What the relaxed density matrices get wrong

Example 1: CrCl₄²⁻ (quintet), in the valence orbitals of 6-31G

CrCl₄²⁻, tetrahedral at the metal. Its nuclei are fixed at these points, in Å:
Cr 0 0 0
Cl2 1.322 1.322 −1.322
Cl3 −1.322 −1.322 −1.322
Cl4 1.322 −1.322 1.322
Cl5 −1.322 1.322 1.322
We keep 36 electrons in 22 localized ROHF/6-31G valence orbitals of the quintet, freeze 58 core electrons and leave out everything beyond the span of the intrinsic atomic orbitals (built on a minimal ANO-RCC basis, with no 4p shell on Cr). Filled in Hartree–Fock: 1 = s(Cl2), 2 = p(Cl2), 3 = p′(Cl2), 4 = p′′(Cl2), 5 = s(Cl3), 6 = p(Cl3), 7 = p′(Cl3), 8 = p′′(Cl3), 9 = s(Cl4), 10 = p(Cl4), 11 = p′(Cl4), 12 = p′′(Cl4), 13 = s(Cl5), 14 = p(Cl5), 15 = p′(Cl5), 16 = p′′(Cl5). Half filled: 17 = d(Cr), 18 = d′(Cr), 19 = dxy(Cr), 20 = dyz(Cr). Empty: 21 = s(Cr), 22 = dxz(Cr).

H is the Hamiltonian in these orbitals, defined by its integrals rounded to doubles, and E₀ is its lowest quintet energy, in this finite basis and not the continuum. Energies are in millihartree, measured from the Hartree–Fock energy, rounded to −2881.38707 hartree. Hartree–Fock means the solution that our iterations reach, which need not be the lowest. Bounds are proved, rounding errors included, and other numbers are only computed. The bounds are rounded outwards, and the windows between them come from the printed numbers. A solve can stop short of its optimum, usually by under 0.1 millihartree, so two solves of the same program can differ slightly.

A lower bound L comes from a semidefinite program that writes H − L as a sum of squares, plus terms that vanish at this electron number and spin. The P, Q and G conditions supply the squares O†O in which O is a sum of terms a_p a_q (P), of terms a†_p a†_q (Q), or of terms a†_p a_q and a constant (G). The T2′ condition supplies (C + u)†(C + u) + (C + v)(C + v)†, whose three-body parts cancel. Here C is a sum of cubic terms a†_p a_q a_r, and u and v are sums of single annihilators. We take the state with S_z = S, and use the terms of T2′ that change S_z by ½. The dual program minimizes the energy over one- and two-electron density matrices that give the vanishing terms a zero mean and no allowed square a negative one. No real state need have these relaxed density matrices. A square's mean is a quadratic form in its coefficients, so each condition says that this form's matrix has no negative eigenvalue. To write it, we normal-order the terms with respect to Hartree–Fock, and count distinct products of spin-orbital operators as orthonormal.

An upper bound comes from a trial state, for which we try two or more choices of orbitals and starting point, suggested by a rough solve with T2′, and keep the most promising. Apart from the bound, we compute the state's second-order perturbation correction, from a random sample of its terms if there are too many to sum. After the rough solve, each solve starts near the trial state's density matrices or from an earlier solution, so a relaxed value that hardly affects the lower bound can stay too close to the trial state's.

A selected-CI trial state of about 20,000 determinants in natural orbitals gives E₀ ≤ −4.8, and second-order perturbation theory would lower its energy by less than 0.01. In the tables of lower bounds, each row adds its own conditions to P, Q and G. Some rows restrict the index triples pqr of C, but not u and v. Occupied means filled or half filled in Hartree–Fock. Before the bound comes the lowest eigenvalue of the added matrix at the relaxed density matrices of P, Q and G, in thousandths. A negative eigenvalue is a violation, and any above −0.05 is shown as 0.
conditions | T2′ triples | lowest eigenvalue | E₀ ≥ | window
(a) P, Q and G alone | 0 | – | −5.9 | 1.1
(b) T2′ with p empty and q and r occupied, or the reverse | 880 | −0.4 | −5.9 | 1.1
(c) T2′ with q or r occupied | 10560 | −0.9 | −5.0 | 0.2
(d) T2′ in full | 10648 | −1.3 | −5.0 | 0.2

To see how each relaxation gets below the truth, we compare its density matrices with the trial state's, which are themselves only approximate. Write H as its Hartree–Fock energy plus the Fock operator and the repulsion, both normal-ordered with respect to Hartree–Fock. The class (pq|rs) holds the repulsion's terms that move one electron from q to p and another from s to r, and their adjoints, where f is a filled spin orbital and e an empty one. These are their means.
part of H | trial state | (a) | (b) | (c) | (d)
Fock operator | 5.9 | 10.0 | 10.1 | 7.4 | 6.2
(fe|fe), double excitations | −8.6 | −10.5 | −10.4 | −8.8 | −8.7
(fe|ef), exchange between a hole and a particle | 0.4 | 0.6 | 0.6 | 0.4 | 0.4
(ff|ee), attraction between a hole and a particle | −5.3 | −14.2 | −14.6 | −7.4 | −5.8
(ff|ff), scattering of two holes | 1.5 | 3.9 | 4.0 | 1.9 | 1.7
(ee|ee), scattering of two particles | 1.8 | 5.2 | 5.3 | 2.3 | 2.0
(ff|fe), a hole making a particle–hole pair | −0.1 | 0.0 | 0.0 | −0.1 | −0.1
(ee|fe), a particle making a particle–hole pair | −0.5 | −0.8 | −0.8 | −0.6 | −0.6
total, before rounding | −4.9 | −5.9 | −5.8 | −5.0 | −4.9

The Fock operator charges for moving electrons. These are the changes in occupation from Hartree–Fock, in thousandths, for some of the orbitals.
orbital | trial state | (a) | (b) | (c) | (d)
1 s(Cl2) | −0.2 | −0.2 | −0.2 | −0.2 | −0.2
2 p(Cl2) | −1.4 | −1.8 | −1.8 | −1.5 | −1.4
3 p′(Cl2) | −0.2 | −0.3 | −0.3 | −0.2 | −0.2
4 p′′(Cl2) | −0.3 | −0.5 | −0.5 | −0.4 | −0.4
17 d(Cr) | 0.3 | 0.0 | 0.1 | 0.3 | 0.3
18 d′(Cr) | 0.2 | 0.1 | 0.1 | 0.2 | 0.2
19 dxy(Cr) | 0.3 | −0.5 | −0.4 | −0.2 | 0.3
20 dyz(Cr) | 0.3 | −0.5 | −0.4 | −0.2 | 0.3
21 s(Cr) | 3.3 | 4.6 | 4.8 | 3.7 | 3.4
22 dxz(Cr) | 3.8 | 7.4 | 7.2 | 5.3 | 3.9

Next we sort the amplitudes ⟨a†_a↑ a†_b↓ a_j↓ a_i↑⟩ of the double excitations by their size in the trial state. The entries are the sums of their squares, in thousandths.
size (leaving out those under 0.0003) | number | trial state | (a) | (b) | (c) | (d)
0.003 to 0.01 | 96 | 1.81 | 2.46 | 2.41 | 1.94 | 1.82
0.001 to 0.003 | 350 | 0.95 | 2.0 | 1.9 | 1.0 | 0.96
0.0003 to 0.001 | 857 | 0.34 | 0.87 | 0.82 | 0.38 | 0.36

Last, in each class, some of the single means that P, Q and G get most wrong, if any is wrong by over 0.5 thousandths. Each is of a†_p↑ a†_r↓ a_s↓ a_q↑, normal-ordered and in thousandths, and comes after its coefficient (pq|rs) in H.

Double excitations:
p,q,r,s | (pq|rs) | trial state | (a) | (b) | (c) | (d)
17,21,7,21: d(Cr), s(Cr), p′(Cl3), s(Cr) | 1 | −0.7 | −3.2 | −2.7 | −1.0 | −0.9
19,22,6,22: dxy(Cr), dxz(Cr), p(Cl3), dxz(Cr) | 1 | −2.4 | −5.5 | −5.2 | −2.7 | −2.4
19,22,10,17: dxy(Cr), dxz(Cr), p(Cl4), d(Cr) | 1 | −2.1 | −4.8 | −4.5 | −2.2 | −2.2
19,22,14,22: dxy(Cr), dxz(Cr), p(Cl5), dxz(Cr) | −1 | 2.3 | 5.5 | 5.2 | 2.7 | 2.4
20,22,2,22: dyz(Cr), dxz(Cr), p(Cl2), dxz(Cr) | 1 | −2.4 | −5.5 | −5.2 | −2.8 | −2.4
20,22,10,17: dyz(Cr), dxz(Cr), p(Cl4), d(Cr) | −1 | 2.1 | 4.8 | 4.5 | 2.3 | 2.2
20,22,10,22: dyz(Cr), dxz(Cr), p(Cl4), dxz(Cr) | 1 | −2.4 | −5.5 | −5.2 | −2.8 | −2.4
20,22,14,22: dyz(Cr), dxz(Cr), p(Cl5), dxz(Cr) | 1 | −2.3 | −5.5 | −5.2 | −2.8 | −2.4
22,19,22,10: dxz(Cr), dxy(Cr), dxz(Cr), p(Cl4) | 1 | −2.3 | −5.5 | −5.2 | −2.7 | −2.4

Attraction between a hole and a particle:
p,q,r,s | (pq|rs) | trial state | (a) | (b) | (c) | (d)
17,17,22,22: d(Cr), d(Cr), dxz(Cr), dxz(Cr) | 736 | 0.0 | −0.6 | −0.6 | 0.0 | 0.0

Scattering of two particles:
p,q,r,s | (pq|rs) | trial state | (a) | (b) | (c) | (d)
22,22,21,21: dxz(Cr), dxz(Cr), s(Cr), s(Cr) | 301 | 0.4 | 1.1 | 1.2 | 0.5 | 0.4
22,22,22,22: dxz(Cr), dxz(Cr), dxz(Cr), dxz(Cr) | 733 | 0.4 | 0.9 | 0.9 | 0.4 | 0.4

With P, Q and G alone, 10 of the 12 errors here that have a nonzero coefficient lower the energy. Over whole classes, that relaxation's errors are 4.1 in the Fock operator, −1.9 in the double excitations, 0.2 in the exchange, −8.9 + 2.4 + 3.4 = −3.1 in the attraction and scattering together, and 0.1 − 0.3 = −0.2 in the last two classes.

Example 2: the radical cation of formic anhydride, in STO-3G

The definitions and methods carry over from above, with every symbol now referring to this example.

C₂H₂O₃⁺, the radical cation of formic anhydride (SMILES O=COC=O, with its heavy atoms numbered from the left). Its nuclei are fixed at these points, in Å:
O1 0 −1.142 −0.875
C2 0 −1.123 0.302
O3 0 0 1.051
C4 0 1.123 0.302
O5 0 1.142 −0.875
H6 0 −2.012 0.983
H7 0 2.012 0.983
We keep 27 electrons in 22 localized ROHF/STO-3G orbitals of the doublet, and freeze 10 core electrons. Filled in Hartree–Fock: 1 = sp(O1), 2 = σ(O1–C2), 3 = πx(O1–C2), 4 = p(O1) − p(O5), 5 = σ(C2–O3), 6 = σ(C2–H6), 7 = sp(O3), 8 = px(O3), 9 = σ(O3–C4), 10 = σ(C4–O5), 11 = πx(C4–O5), 12 = σ(C4–H7), 13 = sp(O5). Half filled: 14 = p(O1) + p(O5). Empty: 15 = σ*(O1–C2), 16 = πx*(O1–C2), 17 = σ*(C2–O3), 18 = σ*(C2–H6), 19 = σ*(O3–C4), 20 = σ*(C4–O5), 21 = πx*(C4–O5), 22 = σ*(C4–H7).

H is the Hamiltonian in these orbitals, defined by its integrals rounded to doubles, and E₀ is its lowest doublet energy, in this finite basis and not the continuum. Energies are in millihartree, measured from the Hartree–Fock energy, rounded to −297.14300 hartree.

The T1 condition supplies C†C + CC† with C a sum of terms a_p a_q a_r. We take the state with S_z = S, and call cubic terms doublet or quartet as they change S_z by ½ or 3/2. The quartet part of T2′ has no u or v, so it is plain T2.

A selected-CI trial state of about 2 million determinants in localized orbitals gives E₀ ≤ −355.3, and second-order perturbation theory would lower its energy by 1.6. In the tables of lower bounds, each row adds its own conditions to P, Q and G. T2′ there means its doublet part.
conditions | T2′ triples | lowest eigenvalue | E₀ ≥ | window
(a) P, Q and G alone | 0 | – | −482.1 | 126.8
(b) T1 | – | −19.5 | −439.1 | 83.8
(c) T2′ with p occupied | 6776 | −45.9 | −403.0 | 47.7
(d) T2′ in full | 10648 | −64.6 | −365.7 | 10.4

part of H | trial state | (a) | (b) | (c) | (d)
Fock operator | 444.0 | 679.5 | 625.1 | 600.4 | 496.8
(fe|fe), double excitations | −650.4 | −870.2 | −806.4 | −715.4 | −664.1
(fe|ef), exchange between a hole and a particle | 172.3 | 279.9 | 243.6 | 223.8 | 184.1
(ff|ee), attraction between a hole and a particle | −553.1 | −1458.6 | −1274.5 | −935.8 | −639.5
(ff|ff), scattering of two holes | 158.0 | 524.1 | 439.2 | 289.6 | 182.0
(ee|ee), scattering of two particles | 141.0 | 498.6 | 442.9 | 271.0 | 163.3
(ff|fe), a hole making a particle–hole pair | −55.7 | −98.0 | −70.6 | −88.1 | −69.0
(ee|fe), a particle making a particle–hole pair | −11.4 | −37.4 | −38.2 | −48.5 | −19.1
total, before rounding | −355.4 | −482.0 | −438.8 | −403.0 | −365.6

These are the changes in occupation from Hartree–Fock, in thousandths, for some of the orbitals.
orbital | trial state | (a) | (b) | (c) | (d)
1 sp(O1) | −7 | −15 | −15 | −12 | −8
2 σ(O1–C2) | −17 | −24 | −21 | −21 | −18
3 πx(O1–C2) | −79 | −117 | −105 | −108 | −87
4 p(O1) − p(O5) | −81 | −141 | −116 | −144 | −112
5 σ(C2–O3) | −27 | −40 | −37 | −37 | −30
6 σ(C2–H6) | −26 | −39 | −38 | −39 | −29
7 sp(O3) | −9 | −28 | −26 | −22 | −13
8 px(O3) | −58 | −106 | −94 | −90 | −65
9 σ(O3–C4) | −27 | −40 | −37 | −37 | −30
10 σ(C4–O5) | −17 | −24 | −21 | −21 | −18
11 πx(C4–O5) | −79 | −117 | −105 | −108 | −87
14 p(O1) + p(O5) | 69 | 188 | 131 | 191 | 105
15 σ*(O1–C2) | 24 | 31 | 30 | 26 | 25
16 πx*(O1–C2) | 110 | 158 | 154 | 149 | 122
17 σ*(C2–O3) | 40 | 53 | 53 | 46 | 43
18 σ*(C2–H6) | 23 | 37 | 31 | 27 | 26
19 σ*(O3–C4) | 40 | 53 | 53 | 46 | 43
20 σ*(C4–O5) | 24 | 31 | 30 | 26 | 25
21 πx*(C4–O5) | 110 | 158 | 154 | 149 | 122

Next we sort the amplitudes ⟨a†_a↑ a†_b↓ a_j↓ a_i↑⟩ of the double excitations by their size in the trial state.
size (leaving out those under 0.0003) | number | trial state | (a) | (b) | (c) | (d)
over 0.03 | 24 | 95.1 | 138 | 131 | 104 | 96.7
0.01 to 0.03 | 138 | 37.4 | 76.5 | 63.3 | 48.6 | 38.9
0.003 to 0.01 | 544 | 16.4 | 58.8 | 41.4 | 26.1 | 18.0
0.001 to 0.003 | 1150 | 4.00 | 39.2 | 18.1 | 9.06 | 4.77
0.0003 to 0.001 | 1554 | 0.55 | 11 | 4.9 | 1.8 | 0.75

Last, in each class, some of the single means that P, Q and G get most wrong.

Double excitations:
p,q,r,s | (pq|rs) | trial state | (a) | (b) | (c) | (d)
5,17,5,17: σ(C2–O3), σ*(C2–O3), σ(C2–O3), σ*(C2–O3) | 160 | −59.5 | −81.4 | −76.4 | −66.4 | −61.3
6,17,6,15: σ(C2–H6), σ*(C2–O3), σ(C2–H6), σ*(O1–C2) | 18 | −5.7 | −27.4 | −14.1 | −15.1 | −6.1
8,16,8,21: px(O3), πx*(O1–C2), px(O3), πx*(C4–O5) | −27 | 22.8 | 44.5 | 39.7 | 25.9 | 23.5
9,20,9,22: σ(O3–C4), σ*(C4–O5), σ(O3–C4), σ*(C4–H7) | −10 | 2.4 | 21.7 | 7.2 | 5.5 | 2.7
12,20,12,19: σ(C4–H7), σ*(C4–O5), σ(C4–H7), σ*(O3–C4) | 18 | −5.6 | −28.2 | −14.6 | −14.8 | −6.1

Exchange between a hole and a particle:
p,q,r,s | (pq|rs) | trial state | (a) | (b) | (c) | (d)
8,21,14,4: px(O3), πx*(C4–O5), [p(O1) + p(O5)], [p(O1) − p(O5)] | −30 | −0.5 | −7.2 | −2.8 | −4.3 | −0.7
8,21,21,8: px(O3), πx*(C4–O5), πx*(C4–O5), px(O3) | 51 | 11.1 | 16.6 | 17.5 | 14.4 | 11.9

Attraction between a hole and a particle:
p,q,r,s | (pq|rs) | trial state | (a) | (b) | (c) | (d)
3,3,14,14: πx(O1–C2), πx(O1–C2), [p(O1) + p(O5)], [p(O1) + p(O5)] | 415 | −12.6 | −28.4 | −30.9 | −22.6 | −15.4
16,16,4,4: πx*(O1–C2), πx*(O1–C2), [p(O1) − p(O5)], [p(O1) − p(O5)] | 360 | −17.7 | −39.9 | −33.1 | −31.6 | −20.3
21,21,8,8: πx*(C4–O5), πx*(C4–O5), px(O3), px(O3) | 359 | −3.8 | −20.3 | −18.2 | −10.0 | −4.6

Scattering of two holes:
p,q,r,s | (pq|rs) | trial state | (a) | (b) | (c) | (d)
3,3,8,8: πx(O1–C2), πx(O1–C2), px(O3), px(O3) | 278 | 1.1 | 13.5 | 10.3 | 4.7 | 1.8
8,8,4,4: px(O3), px(O3), [p(O1) − p(O5)], [p(O1) − p(O5)] | 258 | 12.5 | 23.8 | 23.2 | 17.7 | 12.7

Scattering of two particles:
p,q,r,s | (pq|rs) | trial state | (a) | (b) | (c) | (d)
16,16,14,14: πx*(O1–C2), πx*(O1–C2), [p(O1) + p(O5)], [p(O1) + p(O5)] | 354 | 21.1 | 53.5 | 55.2 | 39.7 | 25.4
16,16,21,21: πx*(O1–C2), πx*(O1–C2), πx*(C4–O5), πx*(C4–O5) | 229 | 4.1 | 22.9 | 23.8 | 16.0 | 5.3

A hole making a particle–hole pair:
p,q,r,s | (pq|rs) | trial state | (a) | (b) | (c) | (d)
8,21,8,8: px(O3), πx*(C4–O5), px(O3), px(O3) | −117 | 4.2 | 11.9 | 8.3 | 7.1 | 4.9
11,16,8,8: πx(C4–O5), πx*(O1–C2), px(O3), px(O3) | −2 | 0.5 | 6.5 | 2.4 | 2.0 | 0.9
14,16,3,4: [p(O1) + p(O5)], πx*(O1–C2), πx(O1–C2), [p(O1) − p(O5)] | 10 | −1.3 | −10.5 | −8.2 | −7.4 | −3.7

A particle making a particle–hole pair:
p,q,r,s | (pq|rs) | trial state | (a) | (b) | (c) | (d)
16,16,4,14: πx*(O1–C2), πx*(O1–C2), [p(O1) − p(O5)], [p(O1) + p(O5)] | 130 | −0.3 | −17.5 | −9.3 | −13.2 | −3.4
16,21,14,4: πx*(O1–C2), πx*(C4–O5), [p(O1) + p(O5)], [p(O1) − p(O5)] | 0 | 4.4 | −13.5 | 2.0 | 0.3 | 4.2

With P, Q and G alone, 12 of the 18 errors here that have a nonzero coefficient lower the energy. Over whole classes, that relaxation's errors are 235.5 in the Fock operator, −219.8 in the double excitations, 107.6 in the exchange, −905.5 + 366.1 + 357.6 = −181.8 in the attraction and scattering together, and −42.3 − 26.0 = −68.3 in the last two classes.